Zero-point energy of ¹³⁸Ba¹²C from local energies

The ³Σ⁻ state of ¹³⁸Ba¹²C, not rotating and with electron spin ignored, is modelled in cm⁻¹ on the whole line by

H = −1.848 d²/dx² + V, V = 21140y² + 500y³ + 400y⁴, y = 1 − e⁻ˣ < 1.

Here x = 1.1(r − 2.536) for a bond length r in Å, and the reduced mass 11.039 u gives the kinetic coefficient K = 1.848. V was fitted to B3LYP/def2-TZVPP energies from 2.23 to 3.01 Å (rms error 9 cm⁻¹ about its unrounded minimum) and made to keep a single well outside that range; the rounded numbers define H.

Enclose the lowest eigenvalue E₀, and test the spectroscopic formulas for ¹³⁸Ba¹²C against it. All claims are about this model, not about experiment.

Bounds, including any figure marked "at least", are rounded outwards (lower ones down, upper ones up). Slacks and percentages come from the printed numbers.

Expanding, V = 21140(x² − 0.9763x³ + 0.5668x⁴ + …). Perturbation theory then gives levels Y₀₀ + ωₑ(v + ½) − ωₑxₑ(v + ½)², with ωₑ = 2√(1.848·21140) = 395.3060586, ωₑxₑ = 1.7319251 and Dunham's constant Y₀₀ = 0.0074229.

A Morse curve D(y − η)² has levels (2v + 1)√(KD)(1 − η) − K(v + ½)². With D = 20989.8 and η = −9×10⁻⁵, V minus that curve is about −0.00017 − 3.778y + 150.2y² + 500y³ + 400y⁴, which is at least −0.026 (lowest at y = −0.637). So

E₀ ≥ √(1.848·20989.8)·1.00009 − 1.848/4 − 0.026 ≥ 196.47.

For A = d/dx + W(y), H = K A†A + U with U = V − KW² + K(1 − y)dW/dy, so E₀ ≥ min U. A linear W repeats the Morse comparison. A term wy² in W would cancel the 500y³ at w ≈ 1.26, and keeps U bounded below for |w| < √(400/1.848) = 14.7. Take

W = −0.48818 + 106.958y + 1.264y²,
U ≈ 197.218 − 0.0009002y − 3.537y² + 0.3196y³ + 397y⁴.

U has minima 197.2101 at y = −0.067 and 197.2101 at y = 0.066, so E₀ ≥ 197.210. That removes 98% of the Morse bound's slack. It is still 0.017 under the best upper bound below, 197.2273945. In an uncertified grid solution the discarded K⟨A†A⟩ accounts for under 10⁻⁵ cm⁻¹, and the rest is the mean of U above the bound.

From above, take φ = exp(−106.52x − 107e⁻ˣ). Integrating by parts, 214⟨yⁿ⁺¹⟩ = (0.96 − n)⟨yⁿ⟩ + n⟨yⁿ⁻¹⟩, so ⟨y⟩ = 0.004486, ⟨y²⟩ = 0.0046720587, ⟨y³⟩ = 1.922×10⁻⁵ and ⟨y⁴⟩ = 6.5313×10⁻⁵. The kinetic energy is 1.848·106.52/2, and

E₀ ≤ ⟨H⟩ ≈ 98.424480 + 98.767321 + 0.009610 + 0.026125, at most 197.22754.

The local energy Hφ/φ ≈ 197.31 − 7.909y − 17.75y² + 500y³ + 400y⁴ has variance σ² = 0.15831. Also V ≥ 21000(y + 0.0003)² − 1, which puts E₁ above 586. Temple's inequality, E₀ ≥ ⟨H⟩ − σ²/(E₁ − ⟨H⟩), then lowers ⟨H⟩ by 0.15831/(586 − 197.22754) ≈ 0.000407, to E₀ ≥ 197.22712.

Now multiply φ by a polynomial F(y). Any positive ψ gives Barta's bound E₀ ≥ min Hψ/ψ, which is the factorization with W = −ψ′/ψ; a linear program chooses F for it. Temple's bound uses the F of lowest energy (Ritz's). Each slack is the distance below 197.2273945, relative to the anharmonic shift |E₀ − ωₑ/2| = 0.426.

degree ≤ | Barta | slack | Temple | slack | Ritz (upper) | time
0 | 85.89 | 26100% | 197.22712 | 0.064% | 197.22754 | 200 ms
2 | 196.74 | 114% | 197.22715 | 0.057% | 197.22752 | 300 ms
4 | 197.189 | 9.0% | 197.2273940 | 0.00012% | 197.2273946 | 400 ms
6 | 197.22644 | 0.22% | 197.2273944 | 2.3×10⁻⁵% | 197.2273945 | 600 ms
8 | 197.227368 | 0.0062% | 197.2273944 | 2.3×10⁻⁵% | 197.2273945 | 1.2 s

Barta's certificate for degree ≤ 6 is F = 1 + 0.0082713y + 0.022818y² − 0.40344y³ − 0.559y⁴ − 0.405y⁵ + 0.337y⁶. Its local energy dips to 197.226462 at y = −0.133, 197.226449 at y = −0.013 and 197.226457 at y = 0.102, while φ has an rms width of 0.068 in y. Sturm's theorem shows that neither F nor (H − 197.22644)(Fφ)/φ has a root with y ≤ 1.

Barta's bound passes Temple's for φ alone at degree 8. For ¹³⁸Ba¹²C the best enclosure is 197.2273944 ≤ E₀ ≤ 197.2273945 cm⁻¹. Hence ωₑ/2 = 197.653 is too high by at least 0.42, ωₑ/2 − ωₑxₑ/4 = 197.22005 is too low by at least 0.0073 and ωₑ/2 − ωₑxₑ/4 + Y₀₀ = 197.2274709 is too high by at least 7.6×10⁻⁵.

Gaps and ratios use the printed bounds unless stated. Intermediate decimals and uncertified values are each rounded from full precision. The final lower bound is the table's at degree 6, and the worked certificates are lower rungs.